Delsarte–Yudin bounds for 58 particles on the sphere S² with the double-Gaussian potential exp(−1.5r²) − 0.25 exp(−0.375r²)

N = 58 classical particles lie on the unit sphere in ℝ³, and r is the chord between two. The energy E sums exp(−1.5r²) − 0.25 exp(−0.375r²) over all 1653 pairs, and E₀ is its minimum. Particles may coincide.

Bounds, including those on the energy's second difference in N, are rounded outwards (lower ones down, upper ones up). Gaps and the slack on the trial come from the printed bounds, and shares of the slack are rounded so that they add up.

Write exp(−1.5r²) − 0.25 exp(−0.375r²) as f(t), with t = x·y = 1 − r²/2. The zonal polynomials of S² are P₁ = t, P₂ = (3t² − 1)/2, P₃ = (5t³ − 3t)/2, P₄ = (35t⁴ − 30t² + 3)/8, P₅ = (63t⁵ − 70t³ + 15t)/8, … By the addition theorem, each structure factor S_k = 1 + (1/29) Σ_pairs P_k(t) is a sum of squares. For h = Σ c_k P_k,
E = 1682 c₀ − 29 h(1) + Σ_pairs (f − h) + 29 Σ_(k≥1) c_k S_k,
so E₀ ≥ 1682 c₀ − 29 h(1) if h ≤ f and c₁, c₂, … ≥ 0. Numerically f = 0.0368 + 0.241 P₁ + 0.250 P₂ + 0.141 P₃ + 0.0568 P₄ + 0.0179 P₅ + 0.00469 P₆ + 0.00105 P₇ + 0.000204 P₈ + … No coefficient with 1 ≤ k ≤ 20 is below −10⁻⁵.

Linear programs find h, and interval arithmetic proves h ≤ f. The dual optimum (uncertified) gives a particle w partners at each contact point t, and its first negative S_k shows the least degree worth trying next.
degree | t (w) with w ≥ 0.01 | f(t) | lower bound | next S_k ≤ −0.002 (k ≤ 30) | seconds
1 | −0.018 (57) | −0.069 | −115 | S₂ = −27 | 0.04
2 | −1 (14.2), 0.31 (42.8) | −0.053, −0.023 | −50.5 | S₃ = −30 | 0.06
3 | −0.585 (28.5), 0.548 (28.5) | −0.068, 0.08 | 10.3 | S₄ = −20 | 0.05
4 | −1 (6.3), −0.304 (29.1), 0.658 (21.5) | −0.053, −0.074, 0.165 | 30.70 | S₅ = −22 | 0.06
5 | −0.779 (15.8), −0.021 (25.2), 0.739 (16) | −0.061, −0.069, 0.251 | 38.09 | S₆ = −16 | 0.06
7 | −0.865 (9.8), −0.357 (18.4), 0.306 (18.5), 0.82 (10.3) | −0.058, −0.073, −0.024, 0.364 | 40.0355 | S₈ = −13 | 0.05
9 | −0.909 (6.6), −0.555 (13.4), −0.034 (16), 0.489 (13.6), 0.858 (7.4) | −0.056, −0.068, −0.07, 0.045, 0.428 | 40.10454 | S₁₀ = −10 | 0.06
12 | −1 (1.1), …, −0.195 (12.1), 0.224 (11.9), 0.602 (9.7), 0.876 (5.9) | −0.053, …, −0.074, −0.042, 0.118, 0.462 | 40.10594 | S₁₃ = −1.8 | 0.04
30 | −0.999 (1), …, 0.242 (8.7), 0.541 (4.8), 0.642 (5.5), 0.877 (5.8) | −0.053, …, −0.039, 0.075, 0.151, 0.463 | 40.10594 | – | 0.1

The best of 58 descents has, numerically, the point group C2, 29 kinds of site and the Delaunay coordinations 5 (×12), 6 (×46), with t from −0.999 to 0.910. Its S_k start 0, 0, 0, 2×10⁻¹⁰, 3×10⁻⁹, 1×10⁻⁷, 2.9×10⁻⁶, 3.1×10⁻⁵. Its verified energy gives 40.10594 ≤ E₀ ≤ 40.10596. Random positions average 60.79, so the correlation energy (the amount that the upper bound saves) is 20.68. Relative to the correlation energy, the gap is 750% at degree 1, 438% at 2, 144% at 3, 45% at 4, 9.7% at 5, 0.34% at 7, 0.0069% at 9, under 0.0001% at 12 and under 0.0001% at 30.

A short certificate is exactly
h = 0.0367732 + 0.241331 P₁ + 0.249907 P₂ + 0.1413 P₃ + 0.056758 P₄ + 0.017925 P₅ + 0.00468 P₆ + 0.00104 P₇ + 0.000197 P₈ + 0.000031 P₉,
with h ≤ f proved on 19 subintervals. It has h(1) = 0.7499422 against f(1) = 0.75, so E₀ ≥ 40.10419. Its slack on the trial is 0.00177. From unrounded values, the S_k supply under 0.1% of that. The table shares out the rest, assigning the trial's pairs to the nearest local minimum of f − h.
t | P₁, P₂, P₃, P₄, P₅, P₆, P₇, P₈, P₉ | f | h | pairs | share of slack
−0.911 | −0.911, 0.745, −0.524, 0.276, −0.034, −0.173, 0.323, −0.399, 0.4 | −0.0563958 | −0.0563958 | 223 | 18.3%
−0.554 | −0.554, −0.04, 0.406, −0.364, 0.038, 0.265, −0.305, 0.085, 0.182 | −0.0684941 | −0.0684943 | 383 | 19.4%
−0.011 | −0.011, −0.5, 0.016, 0.375, −0.021, −0.312, 0.024, 0.272, −0.027 | −0.0689505 | −0.0689506 | 449 | 18.6%
0.471 | 0.471, −0.167, −0.445, −0.242, 0.151, 0.332, 0.161, −0.149, −0.275 | 0.0364128 | 0.0364124 | 382 | 25.1%
0.86 | 0.86, 0.609, 0.3, −0.005, −0.248, −0.387, −0.405, −0.315, −0.151 | 0.4319657 | 0.4319654 | 216 | 18.6%

The same h gives E₀ ≥ 0.0183866N² − 0.3749711N for every N.
N | lower | upper
56 | 36.66199 | 36.66358
57 | 38.36471 | 38.36640
58 | 40.10419 | 40.10596
59 | 41.88045 | 41.88232
60 | 43.69349 | 43.69543
With the best bounds for 58, this puts E₀(59) − 2E₀(58) + E₀(57) between 0.0332 and 0.0369.